Cutting a C₂₁H₁₅ radical with four hexagons into fragments: lower bounds in the Hubbard model

The molecule is C₂₁H₁₅, with the SMILES C=C1C=CC=CC1=CC1=CC2=CC=CC3=C2C(=C1)[CH]C=C3. Its 21 carbons, numbered in that order, have one π orbital each, and the 24 bonds are 1–2–…–18, 19–20–21, 2–7, 9–18, 11–16, 15–21 and 17–19. The Hamiltonian is H = −t Σ hᵢⱼ + U Σ nᵢ↑nᵢ↓, where hᵢⱼ = Σσ (c†ᵢσ cⱼσ + h.c.) hops along a bond. Here t = 1 and U = 6, so energies are in units of t.

We bound E₀, the lowest energy of this finite lattice model with 21 π electrons, using interacting pieces of at most six atoms.

Bounds are rounded outwards (lower ones down, upper ones up). Gaps and percentages come from the printed numbers.

From above, the best determinant found gives −7.703 and a matrix-product state of bond dimension 300 gives E₀ ≤ −9.682, with a hopping energy of −17.9. For a lower bound, put xᵢ = nᵢ − 1 and qᵢ = xᵢ²/2. Since Σxᵢ = 0, the on-site terms equal 6Σqᵢ. If H is cut into pieces, E₀ is at least the sum of their lowest eigenvalues, each taken over all electron numbers N and spins S (Anderson's bound).

Start with the stars (an atom and its neighbours). A piece that lies inside a larger one is dropped. Each term is shared equally among those of the 20 pieces that contain it. Like pieces share a row.

piece | how many | N, S | energy ≥
−h₁₂ − (1/2)(h₂₃ + h₂₇) + 6q₁ + 2(q₂ + q₃) + (3/2)q₇ | 1 | 4, 1 | −1.1307
−(1/2)(h₂₃ + h₃₄) + 2(q₂ + q₃ + q₄) | 5 | 3, 1/2 | −0.6181
−(1/2)(h₂₇ + h₆₇ + h₇₈) + 2(q₂ + q₆ + q₈) + (3/2)q₇ | 2 | 4, 1 | −0.8773
−(1/2)(h₅₆ + h₆₇) + 2(q₅ + q₆) + (3/2)q₇ | 5 | 3, 1/2 | −0.6500
−(1/2)(h₇₈ + h₈₉) + (3/2)(q₇ + q₉) + 2q₈ | 3 | 3, 1/2 | −0.6813
−(1/2)(h₁₀,₁₁ + h₁₁,₁₂ + h₁₁,₁₆) + 2(q₁₀ + q₁₂) + (3/2)(q₁₁ + q₁₆) | 3 | 4, 1 | −0.9086
−(1/2)(h₁₁,₁₆ + h₁₅,₁₆ + h₁₆,₁₇) + (3/2)(q₁₁ + q₁₅ + q₁₆ + q₁₇) | 1 | 4, 1 | −0.9691

So E₀ ≥ −1.1307 − 5×0.6181 − 2×0.8773 − 5×0.6500 − 3×0.6813 − 3×0.9086 − 0.9691 = −14.9646. The pieces' ground states disagree: ⟨h₂₃⟩ is 0.68 in {1, 2, 3, 7} but 1.05 in {2, 3, 4} (the symmetry-averaged trial state has 0.63), and ⟨q₇⟩ is 0.042 in {1, 2, 3, 7} but 0.134 in {2, 6, 7, 8} (the trial state has 0.076). Moving a little of a term to the piece where it contributes the higher energy raises the sum.

The next table tunes the shares, then adds a free-electron piece that spans the whole graph (its minimum is −Σ|one-electron levels|), and then lets overlapping pieces trade terms Sᵢ·Sⱼ, xᵢxⱼ and longer hops that cancel in the sum. A linking piece is a bond that those rings miss, with its neighbours if that makes at most six.

pieces | how many | atoms in each | equal | tuned | free piece | trades | gap/hopping energy | seconds
bonds | 24 | 2 | −26.08 | −25.92 | −21.54 | −21.54 | 66% | 4.0
stars | 20 | 3–4 | −14.97 | −12.30 | −12.30 | −12.07 | 13% | 7.9
connected triples | 34 | 3 | −16.54 | −14.46 | −14.46 | −14.40 | 26% | 11
hexagons with linking pieces | 7 | 4–6 | −12.95 | −11.81 | −11.81 | −11.69 | 11% | 19
connected sets of four | 54 | 4 | −16.15 | −11.88 | −11.88 | −11.39 | 9.5% | 80
bonds with all their neighbours | 23 | 4–6 | −14.26 | −11.28 | −11.28 | −10.91 | 6.9% | 60

For the bonds with all their neighbours, the three steps remove 65%, 0% and 8% of the equal shares' gap. The connected sets of four end above the hexagons with linking pieces, although the latter have up to six atoms.

Here is a whole certificate on the hexagons with linking pieces, with the shares from the column “tuned” rounded. Copies are images under the symmetry (10↔18, 11↔17, 12↔19, 13↔20, 14↔21). A piece's slack is its mean in the symmetry-averaged trial state less its bound.

piece | copies | N, S | energy ≥ | slack
−h₁₂ − 0.6h₂₃ − 0.5h₂₇ + 6q₁ + 5.9q₂ + 0.4q₃ − 0.1q₇ | 1 | 3, 1/2 or 5, 1/2 | −0.961 | 0.083
−0.4(h₂₃ + h₆₇) − (h₃₄ + h₄₅ + h₅₆) − 0.2q₂ + 5.6q₃ + 6(q₄ + q₅) + 5.3q₆ − 0.1q₇ | 1 | 6, 0 | −1.768 | 0.112
−0.5h₂₇ − 0.6h₆₇ − 0.8h₇₈ − 0.2h₈₉ + 0.3q₂ + 0.7q₆ + 6.3q₇ + 3.1q₈ − 0.1q₉ | 1 | 5, 1/2 | −0.931 | 0.171
−0.2h₇₈ − 0.8h₈₉ − 0.5(h₉,₁₀ + h₉,₁₈) − 0.1q₇ + 2.9q₈ + 5.7q₉ + 0.4(q₁₀ + q₁₈) | 1 | 5, 1/2 | −0.931 | 0.171
−0.5(h₉,₁₀ + h₉,₁₈) − (h₁₀,₁₁ + h₁₇,₁₈) − 0.6(h₁₁,₁₆ + h₁₆,₁₇) + 0.4q₉ + 5.6(q₁₀ + q₁₈) + 3.4(q₁₁ + q₁₇) + 2.4q₁₆ | 1 | 6, 0 | −2.281 | 0.664
−(h₁₁,₁₂ + h₁₂,₁₃ + h₁₃,₁₄ + h₁₄,₁₅) − 0.4h₁₁,₁₆ − 0.5h₁₅,₁₆ + 2.6q₁₁ + 6(q₁₂ + q₁₃ + q₁₄) + 3q₁₅ + 1.8q₁₆ | 2 | 6, 0 | −2.503 | 0.497

So E₀ ≥ −0.961 − 1.768 − 0.931 − 0.931 − 2.281 − 2×2.503 = −11.878. The slacks of all copies add up to 2.195, which is this certificate's gap up to rounding, and 45% of that lies in the piece on {11, 12, 13, 14, 15, 16} and its image. The best entry in the table of all the cuts gives −10.91 ≤ E₀ ≤ −9.682.